Weighted clusters for a Kitaev-type model in a field on the hyperoctagon lattice, K = (1, 1), h = 0.4

Spins 1/2 with Pauli matrices σ = (X, Y, Z) sit on the infinite hyperoctagon lattice (the cubic three-coordinated net (10,3)-a). Its 3D cell has eight sites (A1 to A8), and A6(−1,0,0) is A6 shifted by (−1,0,0) cells. Each cell's twelve bonds form two symmetry classes:
class 1, K₁ = 1: x-bonds A1–A4, A2–A8, A3–A6(−1,0,0), A5–A7; y-bonds A1–A3, A2–A5, A4–A6, A7–A8(1,0,0) (making chains)
class 2, K₂ = 1: z-bonds A1–A2, A3–A8(0,−1,0), A4–A5(0,0,1), A6–A7(0,−1,1) (making dimers)
H = Σ K σᵞᵢσᵞⱼ − h Σ (Xᵢ + Yᵢ + Zᵢ) counts each bond once, with h = 0.4. Here γ is the bond's own axis. Bound the ground-state energy per site, e.

Bounds are rounded outwards (lower ones down, upper ones up), and the levels in the term-by-term sum down. Gaps and percentages come from the printed numbers.

Let k₁, k₂ be the means of ⟨σᵞσᵞ⟩ over each class and m that of ⟨X + Y + Z⟩ over the sites. Then e = k₁ + 0.5 k₂ − 0.4 m. A symmetry that permutes the bonds' axes permutes X, Y and Z with them, by a rotation that includes time reversal if the permutation is odd. One bond is diagonal in Bell states, with levels −1, −1, 1, 1. X + Y + Z is ±√3. Term by term, e ≥ −(3/2) × 1 − 0.6929 = −2.1929.

Any state bounds e from above. These repeat a unit along the given cell vectors, perhaps with commuting or disjoint gates on top, so that interval arithmetic can evaluate them on the infinite lattice.
optimized unit | repeated by | e ≤
eight unentangled spins | (1,0,0) (0,1,0) (0,0,1) | −0.62 + 10⁻⁶
eight spins with 12 commuting gates exp(−iθSᶻSᶻ), one a bond, in local axes | (1,0,0) (0,1,0) (0,0,1) | −0.7920
one 16-site cluster | (2,0,0) (0,1,0) (0,0,1) | −0.8049
one 16-site cluster joined by four 4-site gates | (1,0,0) (0,1,0) (0,0,2) | −0.8275

For Anderson's cluster bound, spread one cell's total couplings, 8 for k₁, 4 for k₂ and −3.2 for m, over the matching terms in a cluster, to make an operator W. Averaged over its symmetry copies, ⟨W⟩ = 8e in the ground state, so e ≥ λ/8 for its lowest eigenvalue λ. The weights can be tuned, and other terms added with weights that cancel over equivalent places, since neither changes that average. These are five of 32 clusters tried with tuned weights, each the best trade-off of bound and simplicity in its size range, except IV, picked as a weaker contrast:
I, a class-2 bond with three of its four neighbours: A1, A2, A3, A4, A5
II, a class-2 bond with its four neighbours and one further site: A1, A2, A3, A4, A5, A8, A3(0,1,0)
III, A1 with its three neighbours and four further sites: A1, A2, A3, A4, A5(0,0,1), A8(0,−1,0), A6, A6(−1,0,0)
IV, A1 with its three neighbours and four further sites: A1, A2, A3, A4, A6, A6(−1,0,0), A3(1,0,0), A4(−1,0,0)
V, A1 with its three neighbours and six further sites: A1, A2, A3, A4, A5, A8, A5(0,0,1), A8(0,−1,0), A6, A6(−1,0,0)

The table has certified lower bounds on e, with the number of free weights in brackets. The gap is from a row's best bound to the best trial state's energy, relative to that energy's magnitude, 0.8275.
cluster | sites | bonds by class | equal weights | tuned weights | added one- and two-site terms | added three-site terms | gap | seconds
I | 5 | 3+1 | −1.1861 | −1.1390 (6) | −0.9462 (70) | −0.9416 (202) | 14% | 1
II | 7 | 4+2 | −1.1542 | −1.0970 (10) | −0.9381 (144) | not run | 13% | 4
III | 8 | 4+3 | −1.1355 | −1.0789 (6) | −0.9233 (79) | not run | 12% | 6
IV | 8 | 6+1 | −1.2358 | −1.1258 (6) | −0.9455 (79) | not run | 14% | 4
V | 10 | 6+3 | −1.1167 | −1.0587 (8) | not run | not run | 28% | 4
On III, tuned weights close 18% of the gap from −1.1355 and added one- and two-site terms 51%. The 7 sites of II beat the 8 of IV by 0.0074.

Number the sites of V from 1 to 10. Each row's terms share its weight evenly.
for | terms | equal weight | mean in a ground state of that W | tuned weight
k₁ | 1–3, 1–4 | 8/3 | −0.452 | 4.4
k₁ | 2–5, 2–6 | 8/3 | −0.611 | 1.8
k₁ | 3–10, 4–9 | 8/3 | −0.611 | 1.8
k₂ | 1–2 | 4/3 | −0.452 | 2.2
k₂ | 3–8, 4–7 | 8/3 | −0.611 | 1.8
m | 1 | −0.32 | 0.876 | −0.5
m | 2 | −0.32 | −0.792 | −0.5
m | 3, 4 | −0.64 | −0.792 | −1
m | 5, 6 | −0.64 | 1.415 | −0.4
m | 7, 8 | −0.64 | 1.415 | −0.4
m | 9, 10 | −0.64 | 1.415 | −0.4
Equal weights let m be −0.792 on site 3 but 1.415 on the equivalent site 9. Tuning gives these two terms the weights −0.50 and −0.20, and both means become 0.782 in a mixture of the tuned W's lowest states. With these rounded weights, interval Cholesky factorization proves W ≥ −8.4696, so e ≥ −1.0587.

The best lower bound is the table's entry for III with added one- and two-site terms, whose certificate isn't printed. So −0.9233 ≤ e ≤ −0.8275, which is 0.2075 to 0.3033 below the unentangled state's −0.62. Diagonalizing 16 sites with periods (1,0,1) (1,0,−1) (0,1,0) gives an uncertified −0.8731.
uncertified mean | optimum of cluster III | best trial state | difference × coefficient in e
k₁ | −0.4911 | −0.4420 | 0.0491
k₂ | −0.5637 | −0.4176 | 0.0731
m | 0.3758 | 0.4419 | −0.0264
The last column adds up to 0.0958, which is cluster III's gap.

Retuning cluster III, without added terms, at other values of h gives these bounds, beside its uncertified means:
h | e ≥ | k₁ | k₂ | m
0 | −0.8505 | −0.54 | −0.62 | −0.03
0.2 | −0.9412 | −0.54 | −0.57 | 0.58
0.6 | −1.2545 | −0.46 | −0.43 | 0.96
0.8 | −1.4624 | −0.40 | −0.35 | 1.11
1.2 | −1.9597 | −0.24 | −0.18 | 1.36
Used as a trial state at another h, the original ground state has energy e + (−m)(h − 0.4), which can't be below that row's bound. Since e ≤ −0.8275, h = 1.2 gives m ≤ (−1.9597 + 0.8275)/(−0.8) ≤ 1.416 and h = 0 gives m ≥ (−0.8505 + 0.8275)/0.4 ≥ −0.058.